The order of the low levels of BeH₆⁸⁺ (centred octahedron, R = 1 bohr)

Two electrons move in the continuum around fixed nuclei: H(1) and H(2) are the poles of a regular octahedron and H(3), H(4), H(5) and H(6) go round its equator, all at a distance R from Be at its centre, where R = 1. In atomic units Ĥ = h₁ + h₂ + 1/r₁₂, with h = −∇²/2 − 4/r_Be − 1/r_H(1) − 1/r_H(2) − 1/r_H(3) − 1/r_H(4) − 1/r_H(5) − 1/r_H(6). Energies omit the nuclear repulsion, 6·4/1 + 12·1/1.4142 + 3·1/2 ≈ 33.985. The point group is Oh, with Be at (0, 0, 0) and H(1) at (0, 1.00, 0) and the others placed by symmetry. Levels are numbered 1¹A₁g, 2¹A₁g, … in each sector. How much of their order can be proved?

Bounds are rounded outwards (lower ones down, upper ones up). Gaps come from the printed numbers.

The states of h below −2.2 are counted by the eigenvalues above 1 of its Birman–Schwinger kernel. Expanding that in 1995 Sturmians, with a bound on the rest, shows that eigenvalue number 31 is at most 0.966, so there are only 30: 4×a₁g + 4×t₁u + 2×eg + 2×t₂g + t₂u + a₂u. Gaussian orbitals |i⟩ approximate those, and eg + t₂g + t₁u + 2×a₁g more allow for correlation. Bounds on their residuals prove h ≥ Σ eᵢ|i⟩⟨i| − 2.2(1 − P), where P projects on all 40. These are the main ones used below, with their radius about the centre of charge, their mean inverse distance from each kind of centre (which shows where they sit) and their e:

orbital | √⟨r²⟩ | ⟨1/r_Be⟩ | ⟨1/r_H(1)⟩ | e
1a₁g | 0.429 | 4.01 | 1.00 | −13.996
1t₁u | 0.975 | 1.30 | 0.95 | −7.385
2a₁g | 1.15 | 1.51 | 0.89 | −6.888
1eg | 1.31 | 0.89 | 0.90 | −5.202
1t₂g | 1.4 | 0.83 | 0.73 | −4.573
2t₁u | 1.9 | 0.80 | 0.62 | −3.982
3a₁g | 2.1 | 0.79 | 0.55 | −3.696
3t₁u | 1.9 | 0.63 | 0.64 | −3.188
1t₂u | 2.0 | 0.58 | 0.56 | −3.008
1a₂u | 2.1 | 0.56 | 0.53 | −2.936
2eg | 2.5 | 0.51 | 0.50 | −2.861

Without repulsion a configuration has its bare energy, the sum of its e. A state with an electron outside P is only known to lie above −13.996 − 2.2 = −16.196, a ceiling on every bound from these orbitals. Bazley's projection restores part of the repulsion: by Cauchy–Schwarz, 1/r₁₂ is at least the operator that is (Q r₁₂ Q)⁻¹ on a set Q of configurations and 0 elsewhere, so that replacement lowers every level. Here Q holds all 1600 products, and the true Ĥ in the same space gives upper bounds (72 s). Each gap is relative to the level's distance below the one-electron ion at −13.995.

level | leading configuration (uncertified) | its bare energy | lower | upper | gap
1¹A₁g | (1a₁g)² 98% | −13.996 − 13.996 = −27.992 | −25.822 | −25.616 | 1.8%
1³T₁u | 1a₁g 1t₁u 99% | −13.996 − 7.385 = −21.381 | −20.316 | −20.290 | 0.41%
1¹T₁u | 1a₁g 1t₁u 98% | −13.996 − 7.385 = −21.381 | −20.164 | −20.096 | 1.1%
1³A₁g | 1a₁g 2a₁g 99% | −13.996 − 6.888 = −20.884 | −19.938 | −19.920 | 0.30%
2¹A₁g | 1a₁g 2a₁g 96% | −13.996 − 6.888 = −20.884 | −19.699 | −19.596 | 1.8%
1³Eg | 1a₁g 1eg 99% | −13.996 − 5.202 = −19.198 | −18.368 | −18.345 | 0.53%
1¹Eg | 1a₁g 1eg 99% | −13.996 − 5.202 = −19.198 | −18.360 | −18.328 | 0.74%
1³T₂g | 1a₁g 1t₂g 98% | −13.996 − 4.573 = −18.569 | −17.806 | −17.785 | 0.55%
1¹T₂g | 1a₁g 1t₂g 98% | −13.996 − 4.573 = −18.569 | −17.796 | −17.774 | 0.58%
2³T₁u | 1a₁g 2t₁u 96% | −13.996 − 3.982 = −17.978 | −17.318 | −17.288 | 0.91%
2¹T₁u | 1a₁g 2t₁u 93% | −13.996 − 3.982 = −17.978 | −17.266 | −17.205 | 1.9%
2³A₁g | 1a₁g 3a₁g 97% | −13.996 − 3.696 = −17.692 | −17.116 | −17.098 | 0.58%
3¹A₁g | 1a₁g 3a₁g 93% | −13.996 − 3.696 = −17.692 | −17.051 | −16.997 | 1.8%
3³T₁u | 1a₁g 3t₁u over 99% | −13.996 − 3.188 = −17.184 | −16.618 | −16.559 | 2.3%
3¹T₁u | 1a₁g 3t₁u over 99% | −13.996 − 3.188 = −17.184 | −16.615 | −16.555 | 2.3%
1³T₂u | 1a₁g 1t₂u over 99% | −13.996 − 3.008 = −17.004 | −16.492 | −16.428 | 2.6%
1¹T₂u | 1a₁g 1t₂u over 99% | −13.996 − 3.008 = −17.004 | −16.492 | −16.427 | 2.7%
1³A₂u | 1a₁g 1a₂u over 99% | −13.996 − 2.936 = −16.932 | −16.435 | −16.374 | 2.6%
1¹A₂u | 1a₁g 1a₂u over 99% | −13.996 − 2.936 = −16.932 | −16.435 | −16.373 | 2.6%
2³Eg | 1a₁g 2eg 98% | −13.996 − 2.861 = −16.857 | −16.382 | −16.352 | 1.3%
2¹Eg | 1a₁g 2eg 98% | −13.996 − 2.861 = −16.857 | −16.380 | −16.345 | 1.5%

The same calculation puts every other level at −16.226 or above, so exactly 4·1 + 2·2 + 8·3 + 2·6 + 5·9 = 89 states lie lower, counting each level's spin and spatial degeneracy. The proved order is 1¹A₁g < 1³T₁u < 1¹T₁u < 1³A₁g < 2¹A₁g < {1³Eg, 1¹Eg} < {1³T₂g, 1¹T₂g} < 2³T₁u < 2¹T₁u < 2³A₁g < 3¹A₁g < {3³T₁u, 3¹T₁u} < {1³T₂u, 1¹T₂u, 1³A₂u, 1¹A₂u, 2³Eg, 2¹Eg}, with chains of overlapping enclosures in braces. Within braces, 1³T₂u and 1¹T₂u lie below 2³Eg and 2¹Eg.

Separate Temple–Lehmann bounds with correlated Gaussians narrow 1¹A₁g to [−25.63018, −25.62834], 1³T₁u to [−20.29319, −20.29200], 1¹T₁u to [−20.10491, −20.10324] and 2¹A₁g to [−19.650, −19.607].

Where one configuration makes up at least half of both a triplet and a singlet of the same symmetry, the best of these enclosures test Hund's rule. The means are those of the pure configuration in each spin:

configuration | levels | ⟨r₁₂⟩ | ⟨1/r₁₂⟩ | singlet − triplet | lower level
1a₁g 1t₁u | 1³T₁u, 1¹T₁u | 1.04, 0.936 | 1.12, 1.37 | [0.18709, 0.18995] | triplet
1a₁g 2a₁g | 1³A₁g, 2¹A₁g | 1.16, 1.12 | 0.985, 1.34 | [0.270, 0.331] | triplet
1a₁g 1eg | 1³Eg, 1¹Eg | 1.30, 1.30 | 0.873, 0.901 | [−0.015, 0.040] | undecided
1a₁g 1t₂g | 1³T₂g, 1¹T₂g | 1.42, 1.42 | 0.810, 0.831 | [−0.011, 0.032] | undecided
1a₁g 2t₁u | 2³T₁u, 2¹T₁u | 1.78, 1.76 | 0.716, 0.820 | [0.022, 0.113] | triplet
1a₁g 3a₁g | 2³A₁g, 3¹A₁g | 2.05, 2.05 | 0.607, 0.712 | [0.047, 0.119] | triplet
1a₁g 3t₁u | 3³T₁u, 3¹T₁u | 1.82, 1.82 | 0.625, 0.629 | [−0.056, 0.063] | undecided
1a₁g 1t₂u | 1³T₂u, 1¹T₂u | 1.97, 1.96 | 0.574, 0.576 | [−0.064, 0.065] | undecided
1a₁g 1a₂u | 1³A₂u, 1¹A₂u | 2.02, 2.02 | 0.556, 0.558 | [−0.061, 0.062] | undecided
1a₁g 2eg | 2³Eg, 2¹Eg | 2.42, 2.42 | 0.505, 0.515 | [−0.028, 0.037] | undecided